Do the charges −1, −1 and 1.1 bind at masses 1, 1/4 and 1/4?

In the 3D continuum (ħ = 1), three particles with masses 1, 1/4 and 1/4 and charges −1, −1 and 1.1 have
H = p₁²/2 + 2p₂² + 2p₃² + 1/r₁₂ − 1.1/r₁₃ − 1.1/r₂₃.
E is the bottom of the spectrum at zero total momentum, with no exchange symmetry imposed.

Final and intermediate bounds are rounded outwards (lower ones down, upper ones up), with their coefficients rounded in the safe direction. Percentages come from the printed numbers.

1. The threshold. The atom 13 has reduced mass 0.2 and energy −0.121 and the atom 23 has reduced mass 1/8 and energy −0.075625, so binding means E < −0.121. Far away, particle 2 feels −1/(10r), which guarantees some binding but not how much.

2. One exponential. Any state's mean energy bounds E from above. Put r₁₂ = x + y, r₁₃ = x + z, r₂₃ = y + z, with volume r₁₂r₁₃r₂₃ dx dy dz. For the weight exp(−αx − βy − γz), let Π = αβγ. In units of 1/Π³, the overlap (the integral of 1) is 2(α + β + γ)(αβ + αγ + βγ) − 4Π, and the integral of 1/r₁₂ is 2α²β² + (α + β + γ)Π. By parts, ψ = e^(−F) has ⟨p²⟩ = ⟨∇²F⟩/2. Between two exponentials with exponents a, b and a′, b′ at a particle, its p² gives (a + b)(a′ + b′) − (ab′ + a′b)(1 − cos θ), with θ the angle there, and the integral of 1 − cos θ₁ is 4α²(β + γ). Take ψ = exp(−r₁₂/2 − 13r₁₃/2).
ψ² has (α, β, γ) = (14, 1, 13), Π = 182 and overlap 2·28·209 − 4·182 = 10976. 1/r₁₂ gives 2·14² + 5096 = 5488, 1/r₁₃ gives 2·182² + 5096 = 71344 and 1/r₂₃ gives 2·13² + 5096 = 5434.
Then p₁² gives (1/2)·5488 + (13/2)·71344 = 466480, p₂² gives (1/2)·5488 = 2744 and p₃² gives (13/2)·71344 = 463736. The kinetic energy is (1/2)·466480 + 2·2744 + 2·463736 = 1166200 and the net attraction is −5488 + 1.1·71344 + 1.1·5434 = 78967.8.
Multiplying the exponents by λ gives ⟨H⟩ ≤ 106.25λ² − 7.19458λ. At λ ≈ 0.03386, E ≤ −7.19458²/(4·106.25) ≤ −0.12179. That is 0.65% below −0.121.

3. Two exponentials. Take ψ = φ + 0.8χ, with φ = exp(−r₁₂ − 9r₁₃) and χ = exp(2r₁₂ − 7r₁₃ − 7r₂₃).
φ² has (α, β, γ) = (20, 2, 18), Π = 720 and overlap 2·40·436 − 4·720 = 32000. 1/r₁₂ gives 2·40² + 28800 = 32000, 1/r₁₃ gives 2·360² + 28800 = 288000 and 1/r₂₃ gives 2·36² + 28800 = 31392.
Then p₁² gives 32000 + 9·288000 = 2624000, p₂² gives 32000 and p₃² gives 9·288000 = 2592000. The kinetic energy is (1/2)·2624000 + 2·32000 + 2·2592000 = 6560000 and the net attraction is −32000 + 1.1·288000 + 1.1·31392 = 319331.2.
φχ has (α, β, γ) = (15, 6, 23), Π = 2070 and overlap 2·44·573 − 4·2070 = 42144. 1/r₁₂ gives 2·90² + 91080 = 107280, 1/r₁₃ gives 2·345² + 91080 = 329130 and 1/r₂₃ gives 2·138² + 91080 = 129168. The three 1 − cos θ give 26100, 5472 and 44436.
Then p₁² gives 50·42144 + 11·26100 = 2394300, p₂² gives 5·42144 − 7·5472 = 172416 and p₃² gives 126·42144 − 63·44436 = 2510676. The kinetic energy is (1/2)·2394300 + 2·172416 + 2·2510676 = 6563334 and the net attraction is −107280 + 1.1·329130 + 1.1·129168 = 396847.8.
χ² has (α, β, γ) = (10, 10, 28), Π = 2800 and overlap 2·48·660 − 4·2800 = 52160. 1/r₁₂ gives 2·100² + 134400 = 154400, 1/r₁₃ gives 2·280² + 134400 = 291200 and 1/r₂₃ gives 2·280² + 134400 = 291200.
Then p₁² gives −2·154400 + 7·291200 = 1729600, p₂² gives −2·154400 + 7·291200 = 1729600 and p₃² gives 7·291200 + 7·291200 = 4076800. The kinetic energy is (1/2)·1729600 + 2·1729600 + 2·4076800 = 12477600 and the net attraction is −154400 + 1.1·291200 + 1.1·291200 = 486240.
Relative to φ², the other two have the weights 1.6·(8/23)³ ≈ 0.06732966 and 0.64·(9/35)³ ≈ 0.01088187. The sums are about 35405.14 for the norm, 7137687 for the kinetic energy and 351342.0 for the attraction.
Multiplying the exponents by λ gives ⟨H⟩ ≤ 201.601λ² − 9.92347λ. At λ ≈ 0.02461, E ≤ −9.92347²/(4·201.601) ≤ −0.12211.

Result: E ≤ −0.12211. The system is bound by at least 0.12211 − 0.121 = 0.00111, or about 0.92% of the atom's binding energy. A large basis gives −0.12273 (uncertified), so the proof finds about 64% of the binding.
Step 3's state has ⟨1/r₁₂⟩ ≤ 0.0285, ⟨1/r₁₃⟩ ≈ 0.218 and ⟨1/r₂₃⟩ ≈ 0.0301. So it stays below −0.121 while the coefficient of 1/r₁₂ is under 1 + 0.00111/0.0285 ≥ 1.038.

Second case. Three particles with masses 1, 1/4 and 1/4 and charges −1, −0.95 and 1.1 have
H = p₁²/2 + 2p₂² + 2p₃² + 0.95/r₁₂ − 1.1/r₁₃ − 1.045/r₂₃.

1. The threshold. The atom 13 has reduced mass 0.2 and energy −0.121 and the atom 23 has reduced mass 1/8 and energy −0.0682515625, so binding means E < −0.121. Far away, particle 2 feels −0.095/r, which guarantees some binding but not how much.

2. One exponential. Take ψ = exp(−r₁₂/2 − 13r₁₃/2).
ψ² has (α, β, γ) = (14, 1, 13), Π = 182 and overlap 2·28·209 − 4·182 = 10976. 1/r₁₂ gives 2·14² + 5096 = 5488, 1/r₁₃ gives 2·182² + 5096 = 71344 and 1/r₂₃ gives 2·13² + 5096 = 5434.
Then p₁² gives (1/2)·5488 + (13/2)·71344 = 466480, p₂² gives (1/2)·5488 = 2744 and p₃² gives (13/2)·71344 = 463736. The kinetic energy is (1/2)·466480 + 2·2744 + 2·463736 = 1166200 and the net attraction is −0.95·5488 + 1.1·71344 + 1.045·5434 = 78943.33.
Multiplying the exponents by λ gives ⟨H⟩ ≤ 106.25λ² − 7.19235λ. At λ ≈ 0.03385, E ≤ −7.19235²/(4·106.25) ≤ −0.12171. That is 0.59% below −0.121.

3. Two exponentials. Take ψ = φ + 0.8χ, with φ = exp(−r₁₂ − 10r₁₃) and χ = exp(2r₁₂ − 8r₁₃ − 7r₂₃).
φ² has (α, β, γ) = (22, 2, 20), Π = 880 and overlap 2·44·524 − 4·880 = 42592. 1/r₁₂ gives 2·44² + 38720 = 42592, 1/r₁₃ gives 2·440² + 38720 = 425920 and 1/r₂₃ gives 2·40² + 38720 = 41920.
Then p₁² gives 42592 + 10·425920 = 4301792, p₂² gives 42592 and p₃² gives 10·425920 = 4259200. The kinetic energy is (1/2)·4301792 + 2·42592 + 2·4259200 = 10754480 and the net attraction is −0.95·42592 + 1.1·425920 + 1.045·41920 = 471856.
φχ has (α, β, γ) = (17, 6, 25), Π = 2550 and overlap 2·48·677 − 4·2550 = 54792. 1/r₁₂ gives 2·102² + 122400 = 143208, 1/r₁₃ gives 2·425² + 122400 = 483650 and 1/r₂₃ gives 2·150² + 122400 = 167400. The three 1 − cos θ give 35836, 6048 and 57500.
Then p₁² gives 66·54792 + 12·35836 = 4046304, p₂² gives 5·54792 − 7·6048 = 231624 and p₃² gives 150·54792 − 70·57500 = 4193800. The kinetic energy is (1/2)·4046304 + 2·231624 + 2·4193800 = 10874000 and the net attraction is −0.95·143208 + 1.1·483650 + 1.045·167400 = 570900.4.
χ² has (α, β, γ) = (12, 10, 30), Π = 3600 and overlap 2·52·780 − 4·3600 = 66720. 1/r₁₂ gives 2·120² + 187200 = 216000, 1/r₁₃ gives 2·360² + 187200 = 446400 and 1/r₂₃ gives 2·300² + 187200 = 367200.
Then p₁² gives −2·216000 + 8·446400 = 3139200, p₂² gives −2·216000 + 7·367200 = 2138400 and p₃² gives 8·446400 + 7·367200 = 6141600. The kinetic energy is (1/2)·3139200 + 2·2138400 + 2·6141600 = 18129600 and the net attraction is −0.95·216000 + 1.1·446400 + 1.045·367200 = 669564.
Relative to φ², the other two have the weights 1.6·(88/255)³ ≈ 0.06575783 and 0.64·(11/45)³ ≈ 0.009348038. The sums are about 46818.7 for the norm, 11639000 for the kinetic energy and 515656 for the attraction.
Multiplying the exponents by λ gives ⟨H⟩ ≤ 248.598λ² − 11.0138λ. At λ ≈ 0.02215, E ≤ −11.0138²/(4·248.598) ≤ −0.12198.

Result: E ≤ −0.12198. The system is bound by at least 0.12198 − 0.121 = 0.00098, or about 0.81% of the atom's binding energy. A large basis gives −0.12241 (uncertified), so the proof finds about 70% of the binding.
Step 3's state has ⟨1/r₁₂⟩ ≤ 0.0256, ⟨1/r₁₃⟩ ≈ 0.219 and ⟨1/r₂₃⟩ ≈ 0.0267. So it stays below −0.121 while the coefficient of 1/r₁₂ is under 0.95 + 0.00098/0.0256 ≥ 0.988.